Sturmian bounds for H₆⁵⁺ as a piece of the simple cubic lattice

Nuclei 1–6, each of charge 1, are fixed at (0,0,1), (0,1,1), (1,1,0), (1,1,1), (1,2,1) and (2,2,1), in units of 2. An electron in ℝ³, at distances r₁, …, r₆ from them, has H = −½Δ − 1/r₁ − … − 1/r₆ in atomic units. We enclose its ground energy E.

Bounds are rounded outwards (lower ones down, upper ones up), and the ratios Mv/v up for E's lower bound and down for its upper one. Gaps and percentages of −E come from the printed bounds.

The point group Cs makes the sites within {1,6} and {2,5} equivalent. The table gives the distances Rᵢⱼ, the potential of the other charges Zⱼ, and ⟨H⟩ (rounded up) in each nucleus's own 1s orbital. Distances, overlaps and matrices are shown rounded, but used unrounded.
site | to 1 | to 2 | to 3 | to 4 | to 5 | to 6 | Σ Zⱼ/Rᵢⱼ | 1s energy
1 | 0 | 2 | 3.46 | 2.83 | 4.47 | 5.66 | 1.54 | −2.00
2 | 2 | 0 | 2.83 | 2 | 2.83 | 4.47 | 1.93 | −2.36
3 | 3.46 | 2.83 | 0 | 2 | 2.83 | 3.46 | 1.78 | −2.24
4 | 2.83 | 2 | 2 | 0 | 2 | 2.83 | 2.21 | −2.61
Site 4 gives E ≤ −2.61, and merging all 6 units of charge gives E ≥ −18.

In the inner product of −½Δ + k²/2, k/rᵢ = Σₙ Pᵢₙ/n, where Pᵢₙ projects on the n² Sturmians of shell n about site i (hydrogen orbitals, all with exponent k). So H ≥ −k²/2 exactly when K = Σ ZᵢPᵢₙ/n is at most k (Birman–Schwinger). Past shell N, replacing 1/n by 1/(N+1) raises K and gives a lower bound on E, while replacing it by 0 gives an upper bound. As Σₙ Pᵢₙ = 1, either leaves a finite matrix.

For N = 1, K ≤ 3 + ½Σ ZᵢPᵢ₁, and that sum's nonzero eigenvalues are those of Mᵢⱼ = S(Rᵢⱼ)Zⱼ, with the overlap S(R) = (1+kR)e^(−kR). For a positive v, the top one lies between the least and greatest (Mv)ᵢ/vᵢ (Collatz–Wielandt). At k = 3.55, S(2) = 0.0067 and the rest are under 0.0005. With v = 1 the greatest ratio is 1.022. So K ≤ 3 + 1.022/2 ≤ 3.55, and E ≥ −6.30125.
For the upper bound, K ≥ Σ ZᵢPᵢ₁. At k = 1.5, S(2) = 0.199, S(2.83) = 0.075, S(3.46) = 0.034, S(4.47) = 0.0094 and S(5.66) = 0.0020. Here are M, with its columns summed over equivalent sites, and a v:
M | 1,6 | 2,5 | 3 | 4 | v | Mv/v
1 | 1.002 | 0.209 | 0.034 | 0.075 | 4 | 1.587
2 | 0.209 | 1.075 | 0.075 | 0.199 | 7 | 1.515
3 | 0.069 | 0.151 | 1 | 0.199 | 6 | 1.520
4 | 0.151 | 0.398 | 0.199 | 1 | 9 | 1.509
So K reaches 1.509 ≥ 1.5, and E ≤ −1.125.

More shells, with k tuned, give these bounds in interval arithmetic. Only functions invariant under Cs are needed, as the ground state is positive.
N | functions | tail 6/(N+1) | lower | upper | gap/(−E) | time
1 | 4 | 3 | −6.16 | −1.14 | 179% | 20 ms
2 | 18 | 2 | −3.71 | −1.70 | 72% | 20 ms
3 | 48 | 3/2 | −3.04 | −2.21 | 30% | 30 ms
4 | 100 | 6/5 | −2.88 | −2.54 | 12% | 30 ms
6 | 294 | 6/7 | −2.823 | −2.769 | 1.9% | 70 ms
8 | 648 | 2/3 | −2.813 | −2.793 | 0.71% | 0.3 s
11 | 1584 | 1/2 | −2.8082 | −2.8005 | 0.27% | 2.4 s
From N = 6 to 11 the gap falls like N^−3.2. The upper bound passes site 4's −2.61 by N = 6. An uncertified Ritz calculation in 294 Gaussians gives −2.8054.

A cut only misprices the weight beyond it. Here, uncertified, are the N = 11 trial state's weights ⟨Pᵢₙ⟩ in percent, the Gaussians' ⟨1/rᵢ⟩ = −∂E/∂Zᵢ, and the same derivative of the N = 2 lower bound.
site | n=1 | 2 | 3 | 4 | 5 | 6 | n>6 | ⟨1/rᵢ⟩ | at N=2
1 | 1.3 | 5.3 | 16.5 | 28.8 | 26.4 | 12.9 | 8.8 | 0.363 | 0.906
2 | 12.0 | 22.2 | 31.5 | 24.1 | 6.7 | 1.1 | 2.4 | 0.600 | 1.16
3 | 8.0 | 19.7 | 34.6 | 27.7 | 6.1 | 1.2 | 2.7 | 0.550 | 1.01
4 | 40.9 | 36.4 | 16.5 | 3.8 | 1.2 | 0.4 | 0.8 | 0.958 | 1.49
So ⟨−½Δ⟩ ≈ −2.805 + 2×0.363 + 2×0.600 + 0.550 + 0.958 ≈ 0.63. Cutting only some sites from 8 shells to 2 drops the lower bound from −2.813 to −3.162 for {1,6} (12% of −E), −2.953 for {2,5} (5.0%), −2.885 for {3} (2.6%) and −2.828 for {4} (0.54%).

Changing the charge of {3}, at N = 8:
charge | E
0.25 | [−2.447, −2.427]
0.5 | [−2.562, −2.542]
0.75 | [−2.682, −2.662]
1 | [−2.813, −2.793]
1.25 | [−2.964, −2.940]
1.5 | [−3.167, −3.122]
E is concave in it, with slope −⟨1/r₃⟩. So the chords from 1 to 0.5 and 1.25 prove 0.46 ≤ ⟨1/r₃⟩ ≤ 0.684.